Temple's inequality for a quadratic potential with a 1/r³ core in three dimensions

A particle in three dimensions has H = −∇² + V with V = r²/2 + 2/r³ (ħ²/2m = 1). E₀ is its lowest energy with angular momentum ℓ = 2. Enclose E₀ from the mean and variance of H in simple states, with a proved bound on the next level.

Bounds are rounded outwards (lower ones down, upper ones up), and energy variances are rounded up. Gaps and percentages come from the rounded numbers as printed.

Writing ψ = r²Yf(r), with Y a spherical harmonic, makes f a radial function in 7 dimensions, with ∇²f = f″ + 6f′/r and weight r⁶.

Let E₁ be the next level in this sector. The isotonic potential V₀ = 49r²/100 + 21/(16r²) has levels eₙ = (7/10)(4n + 15/2). Since
  r³(V − V₀ + 1/20) = r⁵/100 + r³/20 − 21r/16 + 2 = (r − 2)²(r³/100 + r²/25 + 17r/100 + 1/2) + r²/50 + 3r/400 ≥ 0
min–max gives E₁ ≥ 161/20 − 1/20 = 8.

If E₁ ≥ ρ, then (H − E₀)(H − ρ) ≥ 0, so a state of mean energy η < ρ and variance σ² gives Temple's bounds η − σ²/(ρ − η) ≤ E₀ ≤ η. Take ρ = 8.

For f = φ = r³ e^(−3r), (H + 9)f = (r²/2 + 36/r − 24/r² + 2/r³)φ. Averaging over the normalized φ², ⟨rⁿ⁺¹⟩/⟨rⁿ⟩ = (n + 13)/6, so ⟨1/r⁶⟩ = 27/385, ⟨1/r⁵⟩ = 9/110, ⟨1/r⁴⟩ = 6/55, ⟨1/r³⟩ = 9/55, ⟨1/r²⟩ = 3/11, ⟨1/r⟩ = 1/2, ⟨r⟩ = 13/6, ⟨r²⟩ = 91/18 and ⟨r⁴⟩ = 910/27. Then
  (f, (H + 9)f) = ⟨r²/2 + 36/r − 24/r² + 2/r³⟩ = 91/36 + 18 − 72/11 + 18/55 = 28333/1980
  ‖(H + 9)f‖² = ⟨r⁴/4 + 36r − 24 + 2/r + 1296/r² − 1728/r³ + 720/r⁴ − 96/r⁵ + 4/r⁶⟩ = 455/54 + 78 − 24 + 1 + 3888/11 − 15552/55 + 864/11 − 432/55 + 108/385 = 852757/4158
so η = −9 + 28333/1980 = 10513/1980 and σ² = 852757/4158 − (28333/1980)² < 0.324. Thus E₀ ≥ 10513/1980 − 0.324/(8 − 10513/1980) > 5.189.

So 5.189 ≤ E₀ ≤ 5.310, a gap of 3.4% of the height above the bottom of the well (3.56). Numerically (uncertified) E₀ ≈ 5.2658. On the same scale the lower bound misses it by 2.2%, and the upper by 1.2%. With the numerical E₁ ≈ 8.148 for ρ, this state would give about 5.1954 (uncertified).